Boundary terms in a cluster bound for the extended Hubbard model of polyphenanthrene

An infinite chain of C4H2 units is modelled by one π orbital on each of the sites A, B, C, D (carbon). Each cell's bonds, with the far end's cell offset in brackets, are of four types:
  α: C–D, with t = 2.6
  β: A–B, with t = 2.4
  γ: A–C, D–B(1), with t = 2.2
  δ: B–A(1), with t = 2.2
Coordination numbers are 3 for A and B, and 2 for C and D.

  H = Σ_bonds [−t T_ij + V q_i q_j] + Σ_sites (U/2) q_i²,

with T_ij = Σ_σ (c†_iσ c_jσ + h.c.) and q_i = n_i − 1. Here V = 1.5 and U = 6. Energies are in eV. There are n = 5/4 electrons per site, or 5 per cell (the neutral chain has 4 per cell, so it is doped), and e is the ground-state energy per site.

Take the cluster A0 C0 D0 A1 B1 A2, with sites numbered 1 to 6 in that order. Sites are named by position, so B1 is site B of cell 1. Which equalities between the means of equivalent operators raise its lower bound on e most, once the weights of H's own terms are optimized?

Bounds are rounded outwards (lower ones down, upper ones up). Gaps and percentages come from the printed numbers.

Averaging a ground state over the lattice's symmetries keeps its energy and gives equivalent terms equal means. The equivalent sites are A ~ B and C ~ D. So if a cluster operator h has the same total coefficient, for each type of term, as one cell of H − μ Σ q_i, then 4e − μ = ⟨h⟩, which is at least the lowest level λ of h over all sectors of particle number and Sᶻ. Each bound has its own best μ, and a cluster's means refer to a mixture of the lowest states of h with the right density. The cluster has the bonds α 23, β 45, γ 12 35, δ 56. Equal weights give
  h = −2.6 T_23 − 2.4 T_45 − 2.2(T_12 + T_35 + T_56) + 1.5(q_1² + q_4² + q_5² + q_6²) + 3(q_2² + q_3²) + 1.5(q_1 q_2 + q_2 q_3 + q_3 q_5 + q_4 q_5 + q_5 q_6) − μ[0.5(q_1 + q_4 + q_5 + q_6) + (q_2 + q_3)],
and e ≥ −2.4174 at μ ≈ 1.72. The largest sector has 400 states. Some of the means that should agree are (uncertified)
  q_1² 0.517, q_4² 0.527, q_5² 0.490, q_6² 0.503;
  q_2² 0.417, q_3² 0.504;
  T_12 1.429, T_35 0.820;
  q_1 q_2 −0.209, q_3 q_5 −0.154;
  q_1 0.420, q_4 0.418, q_5 −0.116, q_6 0.408;
  q_2 0.037, q_3 0.398.
The optimized weights, at μ = 3.89, round to
  h = −2.6 T_23 − 2.4 T_45 − 0.27 T_12 − 4.13 T_35 − 2.2 T_56 + 0.18 q_1² + 0.55 q_4² + 4.9 q_5² + 0.37 q_6² + 2.01 q_2² + 3.99 q_3² + 1.5 q_2 q_3 + 1.5 q_4 q_5 + 0.73 q_1 q_2 + 2.27 q_3 q_5 + 1.5 q_5 q_6 − 0.1 q_1 − 0.67 q_4 − 6.4 q_5 − 0.61 q_6 − 2.72 q_2 − 5.06 q_3.
With 0, 1, 2, … electrons the lowest levels are about 35.06, 15.24, 0.51, −6.33, −11.26, −11.66, −12.013, −12.011, −12.009, −11.39, −9.94, −4.70, 3.94. The proved minimum gives e ≥ [−12.0128 + 3.89]/4 = −2.0307. A separate certificate, not shown, has less rounded coefficients, and its own minimum over all particle numbers gives −2.0299.

Upper bounds come from trial states. Uncorrelated sites, filled at random so as to minimize just the on-site terms, have energy 111/128. A Hartree–Fock state in a tripled cell (local spins up to 0.11, hardly any net spin) gives e ≤ −1.5213. Matrix-product states of bond dimension 16, 40 and 100 give e ≤ −1.5249, −1.6102 and −1.6428. A gap is the distance from a lower bound to −1.6428, relative to the energy 111/128 + 1.6428 ≈ 2.5100 gained over the uncorrelated sites.

If operators F and G are equivalent in the lattice, a multiple of F − G may be added to h, and the best one forces ⟨F⟩ = ⟨G⟩. We write S_i for the spin at i, X_ij = Σ_σ (c†_iσ c_jσ + h.c.)(n_i,−σ − ½), Y_ij = Σ_σ (c†_iσ c_jσ + h.c.)(n_i,−σ − n_j,−σ)² and S_ij = ½ c†_i σ c_j + h.c. (σ being the Pauli matrices). For the five types of operator whose means disagree most, among simple ones on up to three orbitals, imposing just the most violated relation gives
  T_14 − T_46, with mean 1.749: e ≥ −1.9639;
  Y_14 − Y_46, with mean 0.925: e ≥ −1.9925;
  X_41 − X_64, with mean 0.268: e ≥ −2.0233;
  X_14 − X_46, with mean 0.267: e ≥ −2.0185;
  T_25 − T_13, with mean 0.225: e ≥ −2.0124.
Each step below makes such trials and keeps the best, reoptimizing all coefficients. An arrow is a translation, and ~ another symmetry.
step | F | G | their sites | ⟨F⟩, ⟨G⟩ before | both after | lower bound | its rise as a share of the starting gap
1 | T_14 | T_46 | A0 A1 → A1 A2 | 0.856, −0.893 | −0.305 | −1.9639 | 17%
2 | T_25 | T_13 | C0 B1 ~ A0 D0 | −0.285, −0.512 | −0.389 | −1.9493 | 3.8%
3 | Y_46 | Y_14 | A1 A2 → A0 A1 | −0.112, −0.205 | −0.116 | −1.9473 | 0.5%
4 | S_4·S_6 | S_1·S_4 | A1 A2 → A0 A1 | 0.011, −0.036 | −0.015 | −1.9465 | 0.2%
5 | q_2 q_5 | q_1 q_3 | C0 B1 ~ A0 D0 | 0.065, 0.049 | 0.060 | −1.9458 | 0.2%
6 | S_1·S_23 | S_5·S_23 | A0 C0 D0 ~ B1 C0 D0 | 0.140, 0.119 | 0.125 | −1.9450 | 0.2%
7 | X_32 | X_23 | D0 C0 ~ C0 D0 | 0.230, 0.217 | 0.223 | −1.9445 | 0.1%
8 | X_54 | X_45 | B1 A1 ~ A1 B1 | 0.139, 0.123 | 0.134 | −1.9442 | 0.1%
9 | q_4 q_6 | q_1 q_4 | A1 A2 → A0 A1 | 0.037, 0.017 | 0.027 | −1.9441 | 0.03%

Optimizing the weights of H's terms imposes 10 relations and gives −2.0299. Whole families, with P_ij = c†_i↑ c†_i↓ c_j↓ c_j↑ + h.c. and R_kij = c†_k↑ c†_k↓ (c_i↓ c_j↑ + c_j↓ c_i↑) + h.c., add to that:
family | more relations | lower bound | share of that gap closed
+ T_ij | 2 | −1.9493 | 21%
+ Y_ij | 3 | −1.9830 | 12%
+ X_ij | 10 | −2.0012 | 7.4%
+ S_k·S_ij | 6 | −2.0139 | 4.1%
+ R_kij | 6 | −2.0168 | 3.4%
+ q_k S_i·S_j | 6 | −2.0178 | 3.1%
+ q_k² T_ij | 6 | −2.0180 | 3.1%
+ q_k T_ij | 6 | −2.0188 | 2.9%
+ q_k² S_i·S_j | 6 | −2.0226 | 1.9%
+ S_i·S_j | 3 | −2.0227 | 1.9%
+ P_ij | 3 | −2.0252 | 1.2%
+ q_i q_j² | 10 | −2.0265 | 0.9%
+ q_i q_j | 2 | −2.0270 | 0.7%
+ q_k q_i q_j | 2 | −2.0291 | 0.2%
+ q_i² q_j² | 3 | −2.0292 | 0.2%
+ the families on up to two orbitals together | 36 | −1.9431 | 22%
+ the families on up to three orbitals together | 74 | −1.9411 | 23%
The first eight families' largest mismatches at the optimized weights are T_14 0.856 against T_46 −0.893; Y_14 0.458 against Y_46 −0.467; X_41 0.146 against X_64 −0.122; S_3·S_12 0.246 against S_2·S_35 0.155; R_235 −0.121 against R_312 −0.182; q_3 S_2·S_5 −0.050 against q_2 S_1·S_3 −0.087; q_1² T_25 −0.198 against q_5² T_13 −0.298; q_1 T_23 0.505 against q_5 T_23 0.453.
The last row took 6 s from a warm start, and the nine chosen relations reach 97% of its gain over their starting point.

The gap 0.2983 of the best bound splits among the terms of H by the difference of their uncertified means:
term | coefficient per site | mean in the bound | in the best trial state | part of the gap
q_i² on A and B | 1.5 | 0.435 | 0.437 | 0.003
q_i² on C and D | 1.5 | 0.448 | 0.440 | −0.012
T_ij on α bonds | −0.65 | 1.109 | 1.150 | −0.027
q_i q_j on α bonds | 0.375 | −0.075 | −0.084 | −0.003
T_ij on β bonds | −0.6 | 1.014 | 0.840 | 0.104
q_i q_j on β bonds | 0.375 | −0.094 | −0.055 | 0.015
T_ij on γ bonds | −1.1 | 1.087 | 0.996 | 0.100
q_i q_j on γ bonds | 0.75 | −0.082 | −0.065 | 0.013
T_ij on δ bonds | −0.55 | 1.054 | 0.889 | 0.091
q_i q_j on δ bonds | 0.375 | −0.093 | −0.057 | 0.014

Result: −1.9411 ≤ e ≤ −1.6428 eV, a gap of 12%. The lower bound comes from adding the families on up to three orbitals together, by a separate certificate that is not shown. The best mean-field energy found, −1.5213, is too high by 0.1215 to 0.4198.